Weighted clusters for the spin-1/2 ring-exchange model on a bond-depleted simple cubic lattice, J = (1, 1, 1, 1), K = 0.05

Spins 1/2 sit on an infinite simple cubic lattice with 2/9 of its bonds removed. Its 3D cell has three sites (A1, A2, B), and B(1,−1,−1) is B shifted by (1,−1,−1) cells. Each cell's seven bonds form four symmetry classes:
class 1, J₁ = 1: A1–B, A2–B(1,−1,−1) (making three-site paths)
class 2, J₂ = 1: A1–A2(1,0,0) (making dimers)
class 3, J₃ = 1: A1–B(1,0,0), A2–B(0,0,−1) (making three-site paths)
class 4, J₄ = 1: A1–A2, A1–A2(0,1,0) (making chains)
H = Σ J Sᵢ·Sⱼ + K Σ R counts each bond once, with K = 0.05 and ħ = 1. Each cell has a term R on the rings A1–A2(0,1,0)–B(1,0,−1)–A2(1,0,0) and A1–A2(1,0,0)–A1(1,0,0)–B(1,0,0). It is the cyclic permutation of the four spins plus its inverse. Bound the ground-state energy per site, e.

Bounds are rounded outwards (lower ones down, upper ones up). Unless stated otherwise, gaps and percentages come from the printed numbers.

Let c₁, c₂, c₃, c₄ be the means of ⟨S·S⟩ over each class and r that of ⟨R⟩ over the rings. Then e = (2/3)c₁ + (1/3)c₂ + (2/3)c₃ + (2/3)c₄ + (1/30)r. One bond has S·S = −3/4, 1/4 at total spin 0, 1, with levels −0.75, 0.25. R lies between −2 and 2. Term by term, e ≥ −(7/3) × 0.75 − (2/3) × 0.1 > −1.8167.

Any state bounds e from above. These repeat a unit along the given cell vectors, perhaps with commuting or disjoint gates on top, so that interval arithmetic can evaluate them on the infinite lattice.
optimized unit | repeated by | e ≤
six unentangled spins | (1,0,0) (0,1,0) (0,0,2) | −0.5833
one 16-site and one 8-site cluster | (2,−1,0) (0,2,0) (0,0,2) | −0.6657
one 16-site and one 8-site cluster joined by six 4-site gates | (2,−1,0) (0,2,0) (0,0,2) | −0.7118

For Anderson's cluster bound, spread one cell's total couplings, 2 for c₁, 1 for c₂, 2 for c₃, 2 for c₄ and 0.1 for r, over the matching terms in a cluster, to make an operator W. Averaged over its symmetry copies, ⟨W⟩ = 3e in the ground state, so e ≥ λ/3 for its lowest eigenvalue λ. The weights can be tuned, and other terms added with weights that cancel over equivalent places, since neither changes that average. These are six of 47 clusters tried with tuned weights, each the best trade-off of bound and simplicity in its size range, except V, picked as a weaker contrast:
I, A1 with four of its five neighbours and one further site: A1, A2, A2(1,0,0), B, B(1,0,0), A1(−1,0,0)
II, A1 with its five neighbours and two further sites: A1, A2, A2(0,1,0), A2(1,0,0), B, B(1,0,0), A1(−1,0,0), A1(1,0,0)
III, A1 with its five neighbours and five further sites: A1, A2, A2(0,1,0), A2(1,0,0), B, B(1,0,0), A1(−1,0,0), A1(1,0,0), B(1,0,−1), A1(−1,1,0), A2(0,0,1)
IV, A1 with its five neighbours and seven further sites: A1, A2, A2(0,1,0), A2(1,0,0), B, B(1,0,0), A1(−1,0,0), A1(1,0,0), B(1,0,−1), A1(−1,1,0), A1(0,−1,0), A1(0,1,0), A2(0,0,1)
V, B with its four neighbours and eight further sites: B, A1(−1,0,0), A2(0,0,1), A1, A2(−1,1,1), A2, A1(−1,0,1), A1(0,0,1), A2(−1,1,0), A2(0,1,0), A1(−1,1,1), B(−1,0,0), B(1,−1,0)
VI, A1 with its five neighbours and eight further sites: A1, A2, A2(0,1,0), A2(1,0,0), B, B(1,0,0), A1(−1,0,0), A1(1,0,0), B(1,0,−1), A1(−1,1,0), A1(0,−1,0), A1(0,1,0), A1(1,−1,0), A2(0,0,1)

The table has certified lower bounds on e, with the number of free weights in brackets. The gap is from a row's best bound to the best trial state's energy, relative to 0.7201, that state's depth below the infinite-temperature energy 1/120.
cluster | sites | bonds by class | equal weights | tuned weights | added pair terms | added four-site terms | gap | seconds
I | 6 | 1+2+2+1 | −0.9265 | −0.8844 (2) | −0.8844 (3) | none free | 24% | <0.1
II | 8 | 2+2+2+3 | −0.9229 | −0.8357 (6) | −0.8352 (9) | −0.8352 (12) | 17% | 0.2
III | 11 | 3+3+4+3 | −0.9170 | −0.8267 (11) | −0.8185 (22) | not run | 15% | 0.9
IV | 13 | 3+3+4+5 | −0.9058 | −0.8217 (13) | −0.8035 (37) | not run | 13% | 7
V | 13 | 4+2+2+6 | −0.8460 | −0.8294 (3) | −0.8209 (9) | not run | 15% | 1
VI | 14 | 3+3+4+6 | −0.9022 | −0.8198 (14) | −0.7989 (47) | not run | 12% | 12
On VI, tuned weights close 43% of the gap from −0.9022 and added pair terms 11%. The 11 sites of III beat the 13 of V by 0.0024.

Number the sites of IV from 1 to 13. Each row's terms share its weight evenly.
for | terms | equal weight | mean in a ground state of that W | tuned weight
c₁ | 1–5 | 2/3 | −0.359 | 1.59
c₁ | 3–9 | 2/3 | −0.402 | 0.2
c₁ | 6–8 | 2/3 | −0.612 | 0.21
c₂ | 1–4 | 1/3 | −0.265 | 0.88
c₂ | 2–7 | 1/3 | −0.324 | 0.02
c₂ | 3–10 | 1/3 | −0.346 | 0.1
c₃ | 1–6 | 0.5 | −0.289 | 1.26
c₃ | 4–9 | 0.5 | −0.501 | 0.1
c₃ | 5–7 | 0.5 | −0.386 | 0.34
c₃ | 5–13 | 0.5 | −0.459 | 0.3
c₄ | 1–2 | 0.4 | −0.260 | 0.84
c₄ | 1–3 | 0.4 | −0.237 | 0.96
c₄ | 2–11 | 0.4 | −0.566 | 0.05
c₄ | 3–12 | 0.4 | −0.413 | 0.1
c₄ | 4–8 | 0.4 | −0.281 | 0.05
r | 7–2–1–5 | 1/30 | 0.201 | 0.03
r | 1–3–9–4 | 1/30 | 0.261 | 0.03
r | 1–4–8–6 | 1/30 | 0.424 | 0.04
Equal weights let c₄ be −0.566 on 2–11 but −0.237 on the equivalent 1–3. Tuning gives these two terms the weights 0.050 and 0.96, and both means become −0.301 in a mixture of the tuned W's lowest states. For total Sᶻ = 1/2, 3/2, 5/2, 7/2, 9/2, W's lowest levels are −2.4649, −2.4649, −2.3793, −2.2407, −2.0125, and no other sector goes below the least of them. With these rounded weights, interval Cholesky factorization proves W ≥ −2.4650, so e ≥ −0.8217.

That optimum still tells apart operators that the lattice makes equivalent. Added terms equalize the sets (a), (b) and (c) in turn, each the best of up to four tried, using eight of the 24 further free weights.
set | added terms | mean just before its turn | weight
(a) | S·S on 1–11 | 0.155 | −0.251
(a) | S·S on 1–12 | 0.173 | −0.247
(a) | S·S on 2–3 | 0.234 | 0.397
(a) | S·S on 7–10 | 0.219 | 0.101
(b) | S·S on 1–10 | 0.144 | −0.311
(b) | S·S on 2–4 | 0.230 | 0.183
(b) | S·S on 7–11 | 0.239 | 0.06
(b) | S·S on 8–12 | 0.231 | 0.068
(c) | S·S on 1–9 | 0.198 | −0.478
(c) | S·S on 2–5 | 0.228 | 0.037
(c) | S·S on 4–6 | 0.236 | 0.441
The 18 earlier weights are now 1.717, 0.069, 0.214, 0.926, 0.056, 0.018, 1.301, 0.032, 0.355, 0.312, 0.971, 0.87, 0.001, 0.017, 0.141, 0.041, 0.005, 0.054. With this rounding, W ≥ −2.4193, so e ≥ −0.8065, a gain of 0.0152. With unrounded weights, the three steps bring 40%, 40% and 20% of the gain. The table's −0.8035 comes from a separate certificate, with all 37 free weights tuned to seven decimals.

The best lower bound is the table's entry for VI with added pair terms, whose certificate isn't printed. So −0.7989 ≤ e ≤ −0.7118, which is 0.1285 to 0.2156 below the unentangled state's −0.5833. Diagonalizing 18 sites with periods (2,−2,0) (1,1,−1) (1,0,1) gives an uncertified −0.5921, which the upper bound rules out for the infinite lattice.
uncertified mean | optimum of cluster VI | best trial state | difference × coefficient in e
c₁ | −0.4083 | −0.3140 | 0.0629
c₂ | −0.2897 | −0.3087 | −0.0063
c₃ | −0.3541 | −0.3205 | 0.0224
c₄ | −0.2975 | −0.2843 | 0.0088
r | 0.1301 | 0.1069 | −0.0008
The last column adds up to 0.0870, which differs from cluster VI's gap of 0.0871 owing to rounding.

Retuning cluster IV, without added terms, at other values of K gives these bounds, beside some of its uncertified means:
K | e ≥ | r
−0.55 | −1.0539 | 0.94
−0.35 | −0.9435 | 0.71
−0.15 | −0.8658 | 0.46
0.25 | −0.8328 | −0.44
0.45 | −0.9441 | −1.08
0.85 | −1.2612 | −1.26
Used as a trial state at another K, the original ground state has energy e + ((2/3)r)(K − 0.05), which can't be below that row's bound. Since e ≤ −0.7118, K = 0.45 gives r ≥ (−0.9441 + 0.7118)/(4/15) ≥ −0.872 and K = −0.55 gives r ≤ (−1.0539 + 0.7118)/(−0.4) ≤ 0.856.